Sturmian bounds for H₅⁴⁺ as a piece of the face-centred cubic lattice

Nuclei 1–5, each of charge 1, are fixed at (0,1,1), (0,2,0), (1,0,1), (2,1,1) and (3,2,1), in units of 2.5/√2. An electron in ℝ³, at distances r₁, …, r₅ from them, has H = −½Δ − 1/r₁ − … − 1/r₅ in atomic units. We enclose its ground energy E.

Bounds are rounded outwards (lower ones down, upper ones up), and the ratios Mv/v up for E's lower bound and down for its upper one. Gaps and percentages of −E come from the printed bounds.

The point group is C₁, and no two sites are equivalent. The table gives the distances Rᵢⱼ, the potential of the other charges Zⱼ, and ⟨H⟩ (rounded up) in each nucleus's own 1s orbital. Distances, overlaps and matrices are shown rounded, but used unrounded.
site | to 1 | to 2 | to 3 | to 4 | to 5 | Σ Zⱼ/Rᵢⱼ | 1s energy
1 | 0 | 2.5 | 2.5 | 3.54 | 5.59 | 1.26 | −1.74
2 | 2.5 | 0 | 4.33 | 4.33 | 5.59 | 1.04 | −1.53
3 | 2.5 | 4.33 | 0 | 2.5 | 5 | 1.23 | −1.71
4 | 3.54 | 4.33 | 2.5 | 0 | 2.5 | 1.31 | −1.79
5 | 5.59 | 5.59 | 5 | 2.5 | 0 | 0.958 | −1.44
Site 4 gives E ≤ −1.79, and merging all 5 units of charge gives E ≥ −12.5.

In the inner product of −½Δ + k²/2, k/rᵢ = Σₙ Pᵢₙ/n, where Pᵢₙ projects on the n² Sturmians of shell n about site i (hydrogen orbitals, all with exponent k). So H ≥ −k²/2 exactly when K = Σ ZᵢPᵢₙ/n is at most k (Birman–Schwinger). Past shell N, replacing 1/n by 1/(N+1) raises K and gives a lower bound on E, while replacing it by 0 gives an upper bound. As Σₙ Pᵢₙ = 1, either leaves a finite matrix.

For N = 1, K ≤ 2.5 + ½Σ ZᵢPᵢ₁, and that sum's nonzero eigenvalues are those of Mᵢⱼ = S(Rᵢⱼ)Zⱼ, with the overlap S(R) = (1+kR)e^(−kR). For a positive v, the top one lies between the least and greatest (Mv)ᵢ/vᵢ (Collatz–Wielandt). At k = 3.05, S(2.5) = 0.0042 and the rest are under 0.0005. With v = 1 the greatest ratio is 1.009. So K ≤ 2.5 + 1.009/2 ≤ 3.05, and E ≥ −4.65125.
For the upper bound, K ≥ Σ ZᵢPᵢ₁. At k = 1.3, S(2.5) = 0.165, S(3.54) = 0.056, S(4.33) = 0.024, S(5) = 0.011 and S(5.59) = 0.0058. Here are M and a v:
M | 1 | 2 | 3 | 4 | 5 | v | Mv/v
1 | 1 | 0.165 | 0.165 | 0.056 | 0.006 | 2 | 1.306
2 | 0.165 | 1 | 0.024 | 0.024 | 0.006 | 1 | 1.430
3 | 0.165 | 0.024 | 1 | 0.165 | 0.011 | 2 | 1.347
4 | 0.056 | 0.024 | 0.165 | 1 | 0.165 | 2 | 1.315
5 | 0.006 | 0.006 | 0.011 | 0.165 | 1 | 1 | 1.369
So K reaches 1.306 ≥ 1.3, and E ≤ −0.845.

More shells, with k tuned, give these bounds in interval arithmetic.
N | functions | tail 5/(N+1) | lower | upper | gap/(−E) | time
1 | 5 | 5/2 | −4.52 | −0.87 | 189% | 40 ms
2 | 25 | 5/3 | −2.79 | −1.18 | 84% | 40 ms
3 | 70 | 5/4 | −2.22 | −1.49 | 38% | 40 ms
4 | 150 | 1 | −2.05 | −1.71 | 18% | 70 ms
6 | 455 | 5/7 | −1.963 | −1.886 | 4.0% | 0.3 s
8 | 1020 | 5/9 | −1.949 | −1.920 | 1.5% | 1.3 s
10 | 1925 | 5/11 | −1.944 | −1.928 | 0.83% | 6.3 s
From N = 6 to 10 the gap falls like N^−3.1. The upper bound passes site 4's −1.79 by N = 6. An uncertified Ritz calculation in 251 Gaussians gives −1.938.

A cut only misprices the weight beyond it. Here, uncertified, are the N = 10 trial state's weights ⟨Pᵢₙ⟩ in percent, the Gaussians' ⟨1/rᵢ⟩ = −∂E/∂Zᵢ, and the same derivative of the N = 2 lower bound.
site | n=1 | 2 | 3 | 4 | 5 | 6 | 7 | n>7 | ⟨1/rᵢ⟩ | at N=2
1 | 20.4 | 22.0 | 23.2 | 18.5 | 8.4 | 3.2 | 1.4 | 2.9 | 0.574 | 1.16
2 | 2.8 | 7.0 | 17.2 | 26.2 | 23.2 | 12.7 | 4.0 | 6.9 | 0.324 | 0.861
3 | 23.6 | 27.4 | 25.9 | 14.1 | 4.9 | 1.8 | 0.6 | 1.7 | 0.630 | 1.24
4 | 26.0 | 22.3 | 22.1 | 17.1 | 7.0 | 2.1 | 1.0 | 2.4 | 0.623 | 1.13
5 | 1.1 | 3.8 | 11.4 | 20.5 | 22.5 | 18.0 | 11.2 | 11.5 | 0.269 | 0.828
So ⟨−½Δ⟩ ≈ −1.938 + 0.574 + 0.324 + 0.630 + 0.623 + 0.269 ≈ 0.48. Cutting only some sites from 6 shells to 2 drops the lower bound from −1.963 to −2.164 for {5} (10% of −E), −2.130 for {2} (8.7%), −2.060 for {1} (5.0%), −2.052 for {4} (4.6%) and −2.023 for {3} (3.1%).

Multiplying every length by t, at N = 6, with the nuclear repulsion U ≥ 2.902/t:
t | E | gap/(−E) | E + U at least
0.25 | [−5.102, −5.086] | 0.31% | 6.50
0.5 | [−3.235, −3.207] | 0.87% | 2.56
0.75 | [−2.419, −2.373] | 1.9% | 1.45
1 | [−1.963, −1.886] | 4.1% | 0.939
1.25 | [−1.69, −1.56] | 8.3% | 0.631
1.5 | [−1.51, −1.32] | 14% | 0.424
2 | [−1.33, −1.01] | 32% | 0.121